Cluster expansion of a lattice gas on the 1/5-depleted square lattice: how to share the energy among clusters

The infinite 1/5-depleted square lattice consists of the integer points (x, y) with x + 2y not divisible by 5, with metric R² = x² + y². Each site has an occupation n = 0 or 1, and H = Σ V nᵢnⱼ + Σ W nᵢnⱼnₖ − Σ μ nᵢ, counting each pair once, with couplings labelled by symmetry class. W₁ acts on every image of the right triangle (1,0), (0,1), (1,1) (1 per site). W₂ acts on every image of the right triangle (1,0), (2,0), (1,1) (1 per site).

class | R² | example | pairs per site
1 | 1 | (1,0) to (2,0) | 1
1′ | 1 | (0,1) to (1,1) | 1/2
2′ | 2 | (1,0) to (2,1), ends share 2 class-1 neighbours | 1/2

Bound the ground-state energy per site, E₀, for (V₁, V₁′, V₂′, W₁, W₂, μ) = (4, 2, 3, −1, 1, 3), (4, −1, 2, 2, 2, 16) and (3, −3, 1, −1, 1, 3).

With spatial averages θ = ⟨n⟩, P = ⟨nᵢnⱼ⟩ and T = ⟨nᵢnⱼnₖ⟩, the energy per site is E = V₁P₁ + (1/2)V₁′P₁′ + (1/2)V₂′P₂′ + W₁T₁ + W₂T₂ − μθ. If a cluster's energy ε averages to E over its symmetry images, then E₀ ≥ min ε. Equal shares divide each coefficient by the number of such terms in the cluster. Optimized shares, from a linear program, move weight between terms that are congruent under the lattice's symmetries. Consistent marginals also allow differences of congruent products that are not in H, which average to zero too. Every bound is checked exactly on all states. The clusters need not be nested, and a site's letter also stands for its value.

sites | cluster | terms in θ, P₁, P₁′, P₂′, T₁, T₂ | states up to symmetry
4 | a (1,0), b (0,1), c (1,1), d (2,1) | 4, 2, 1, 1, 1, 1 | 16
8 | a (1,−1), b (1,0), c (2,0), d (3,0), e (0,1), f (1,1), g (2,1), k (2,2) | 8, 4, 4, 2, 4, 4 | 70
10 | a (−1,0), b (1,0), c (2,0), d (−1,1), e (0,1), f (1,1), g (2,1), k (−1,2), l (0,2), m (2,2) | 10, 8, 3, 4, 4, 8 | 528

The 4-site cluster can be checked by hand. The table below lists its states up to symmetry, with their sums of the terms in θ, P₁, P₁′, P₂′, T₁, T₂, and their energies.
For (4, 2, 3, −1, 1, 3), equal shares for (θ, P₁, P₁′, P₂′, T₁, T₂) are (−3/4, 2, 1, 3/2, −1, 1), which gives ε₁ ≥ −3/2. Adding −(1/4)d − (1/4)c + (3/4)b − (1/4)a, which averages to 0, gives ε₁′ ≥ −1.
For (4, −1, 2, 2, 2, 16), equal shares are (−4, 2, −1/2, 1, 2, 2), which gives ε₂ ≥ −11. Adding (2/3)d − (11/6)c + (5/2)b − (4/3)a, which averages to 0, gives ε₂′ ≥ −55/6.
For (3, −3, 1, −1, 1, 3), equal shares are (−3/4, 3/2, −3/2, 1/2, −1, 1), which gives ε₃ ≥ −13/4. Adding −(13/12)d + (7/6)b − (1/12)a, which averages to 0, gives ε₃′ ≥ −13/6.

abcd | sums of its terms | 4ε₁ | 2ε₁′ | 2ε₂ | 6ε₂′ | 4ε₃ | 12ε₃′
0000 | 0, 0, 0, 0, 0, 0 | 0 | 0 | 0 | 0 | 0 | 0
0001 | 1, 0, 0, 0, 0, 0 | −3 | −2 | −8 | −20 | −3 | −22
0010 | 1, 0, 0, 0, 0, 0 | −3 | −2 | −8 | −35 | −3 | −9
0011 | 2, 1, 0, 0, 0, 0 | 2 | 0 | −12 | −43 | 0 | −13
0100 | 1, 0, 0, 0, 0, 0 | −3 | 0 | −8 | −9 | −3 | 5
0101 | 2, 0, 0, 0, 0, 0 | −6 | −2 | −16 | −29 | −6 | −17
0110 | 2, 0, 1, 0, 0, 0 | −2 | 0 | −17 | −47 | −12 | −22
0111 | 3, 1, 1, 0, 0, 0 | 3 | 2 | −21 | −55 | −9 | −26
1000 | 1, 0, 0, 0, 0, 0 | −3 | −2 | −8 | −32 | −3 | −10
1001 | 2, 0, 0, 1, 0, 0 | 0 | −1 | −14 | −46 | −4 | −26
1010 | 2, 1, 0, 0, 0, 0 | 2 | 0 | −12 | −55 | 0 | −1
1011 | 3, 2, 0, 1, 0, 1 | 17 | 7 | −10 | −45 | 9 | 13
1100 | 2, 0, 0, 0, 0, 0 | −6 | −2 | −16 | −41 | −6 | −5
1101 | 3, 0, 0, 1, 0, 0 | −3 | −1 | −22 | −55 | −7 | −21
1110 | 3, 1, 1, 0, 1, 0 | −1 | 0 | −17 | −55 | −13 | −26
1111 | 4, 2, 1, 1, 1, 1 | 14 | 7 | −15 | −45 | −4 | −12

For (4, 2, 3, −1, 1, 3), take particles only where 2x − y ≡ 4 mod 5 (4-site cell). Its moments (θ, P₁, P₁′, P₂′, T₁, T₂) are (1/4, 0, 0, 0, 0, 0), so E₀ ≤ −3/4. The table gives a lowest state of each cluster under equal shares, and its lower bounds. Gaps, in brackets, are relative to the ordering energy (a uniformly random configuration’s energy minus this one’s), 1/8 + 3/4 = 7/8. Consistent marginals gain nothing over optimized shares on these clusters.

sites | lowest state | equal | optimized
4 | 0101 | −3/2 (86%) | −1 (29%)
8 | 10011011 | −13/8 (100%) | −3/4
10 | 1000010011 | −6/5 (51%) | −3/4

So E₀ = −3/4. On 4 sites equal shares pick 0101, which, averaged over the cluster's symmetries, gives ⟨a⟩ = 0 but ⟨d⟩ = 1, although these are congruent.

For (4, −1, 2, 2, 2, 16), take vacancies only where 2x − y ≡ 4 mod 5 (4-site cell). Its moments are (3/4, 1/2, 1/2, 1/2, 1/4, 1/4), so E₀ ≤ −35/4. Gaps, in brackets, are relative to the ordering energy, −51/8 + 35/4 = 19/8. Consistent marginals gain nothing over optimized shares on these clusters.

sites | lowest state | equal | optimized
4 | 1101 | −11 (95%) | −55/6 (18%)
8 | 10111101 | −47/4 (126%) | −35/4
10 | 1111001111 | −152/15 (58%) | −35/4

So E₀ = −35/4. On 4 sites equal shares pick 1101, which gives ⟨c⟩ = 0 but ⟨d⟩ = 1.

For (3, −3, 1, −1, 1, 3), take particles only where 2x − y ≡ 2, 3 mod 5 (4-site cell). Its moments are (1/2, 0, 1/2, 1/2, 0, 0), so E₀ ≤ −2. Gaps, in brackets, are relative to the ordering energy, −1 + 2 = 1. Consistent marginals gain nothing over optimized shares on these clusters.

sites | lowest state | equal | optimized
4 | 1110 | −13/4 (125%) | −13/6 (17%)
8 | 10111101 | −11/4 (75%) | −2
10 | 1001111001 | −61/20 (105%) | −2

So E₀ = −2. On 4 sites equal shares pick 1110, which gives ⟨b⟩ = 1 but ⟨d⟩ = 0.

The linear programs for the two largest clusters took 0.07 s on 8 sites and 0.2 s on 10 sites.